10 repelling beads joined by 12 springs into two beads bridged by strands of 2, 3, 3 and 4 springs

Classical beads a to j move in three dimensions. Each of the springs ab, ae, ag, aj, bc, cd, cf, ch, de, fg, hi, ij has the energy r²/2, and each of the 45 pairs of beads adds 1/r, r being their distance. Springs can cross. Enclose the lowest energy E₀.

Bounds are rounded outwards (lower ones down, upper ones up), the best c down, and energies in other dimensions up. Unless stated otherwise, gaps come from the printed bounds.

For any w > 0, 1/r ≥ m(w) − wr²/2 with m = (3/2)w^(1/3), and equality at w = 1/r³. Giving each pair a weight w leaves Σ m(w) plus a quadratic form in the positions, with the matrix Ω = L − L(w), where L is the springs' graph Laplacian and L(w) that of the weights. So Ω ⪰ 0 proves E₀ ≥ Σ m(w).

Equal weights. The degrees are 4, 2, 4, 2, 2, 2, 2, 2, 2, 2, and det(λ − L) = λ(λ − 1)(λ − 3)(λ³ − 9λ² + 23λ − 17)(λ⁴ − 11λ³ + 39λ² − 51λ + 20). Its lowest nonzero root, 0.6892, must cover the eigenvalue 10w of L(w), so w = 0.06892 and E₀ ≥ 27.67.

Paths. There are 12, 20, 13 pairs at graph distances D = 1, 2, 3. Try w = c/D³. By Cauchy–Schwarz a pair's r² is at most D times the sum of r² along a shortest path, so it loads each spring there by c/D², shared equally among such paths. The loads, divided by c, are
aj ch: 1 + 4/4 + (11/2)/9 = 2.6111
ae ag cd cf: 1 + 4/4 + 3/9 = 2.3333
ab bc: 1 + 4/4 + (3/2)/9 = 2.1667
hi ij: 1 + 2/4 + (7/2)/9 = 1.8889
de fg: 1 + 2/4 + 3/9 = 1.8333
Loads up to 1 keep Ω ⪰ 0, so c ≈ 0.3830. The unrounded c gives m ≈ 1.0893, 0.5447, 0.3631 and E₀ ≥ 28.68. Testing Ω directly allows c = 0.5128, for 31.61.

Free weights. E is convex in the Gram matrix of the beads, so its minimum in 9 dimensions is easy to find, and its unrounded distances give the best w, here rounded down.
pairs | D | r | w | m | r in 3D
ab bc | 1 | 1.298 | 0.457 | 1.1554 | 1.25
ae ag cd cf | 1 | 1.431 | 0.341 | 1.0480 | 1.42–1.46
aj ch | 1 | 1.521 | 0.284 | 0.9860 | 1.54
de fg | 1 | 1.237 | 0.528 | 1.2124 | 1.24–1.27
hi ij | 1 | 1.284 | 0.472 | 1.1679 | 1.30
ac | 2 | 1.852 | 0.157 | 0.8092 | 1.90
ad af ce cg | 2 | 2.083 | 0.11 | 0.7187 | 2.09–2.13
ai ci | 2 | 2.449 | 0.068 | 0.6122 | 2.47
bd be bf bg | 2 | 1.928 | 0.139 | 0.7770 | 1.64–2.27
bh bj | 2 | 2.176 | 0.097 | 0.6892 | 1.89
df eg | 2 | 2.284 | 0.0839 | 0.6567 | 2.11
dh ej fh gj | 2 | 2.545 | 0.0606 | 0.5892 | 2.38–2.94
hj | 2 | 2.084 | 0.11 | 0.7187 | 2.13
ah cj | 3 | 2.485 | 0.0651 | 0.6034 | 2.53
bi | 3 | 2.598 | 0.057 | 0.5773 | 2.24
dg ef | 3 | 2.598 | 0.057 | 0.5773 | 2.45
di ei fi gi | 3 | 3.245 | 0.0292 | 0.4619 | 3.04–3.70
dj eh fj gh | 3 | 3.009 | 0.0367 | 0.4985 | 2.88–3.36
Ω has the diagonal 2.067, 0.279, 2.067, 0.615, 0.615, 0.615, 0.615, 0.777, 0.746, 0.777, and exact elimination finds only the positive pivots 2.07, 0.136, 0.209, 0.390, 0.007, 0.338, 0.005, 0.006, 0.006. So E₀ ≥ 33.79. Weights of 14 digits (<0.01 s) give 33.81, and with the best of 150 descents in 3D,
33.81 ≤ E₀ ≤ 34.03.

Relative to the upper bound, the gap is 19% with equal weights, 16% with paths, 7.1% with the best c and 0.65% with free weights. The relaxed optimum spans 4 dimensions (numerically), with Σx² = 11.2, 5.42, 5.22, 1.34 along its principal axes. The trial has Σx² = 13.2, 5.64, 4.72. Of the gap, from unrounded values, 0.3% is the quadratic form Ω, and the tangents lose 99.7%, led by the rows of bd (39.3%), dh (14.8%) and bh (13.0%). The best energies found in 1D (43.94) and in 2D (35.48) obey the same bound.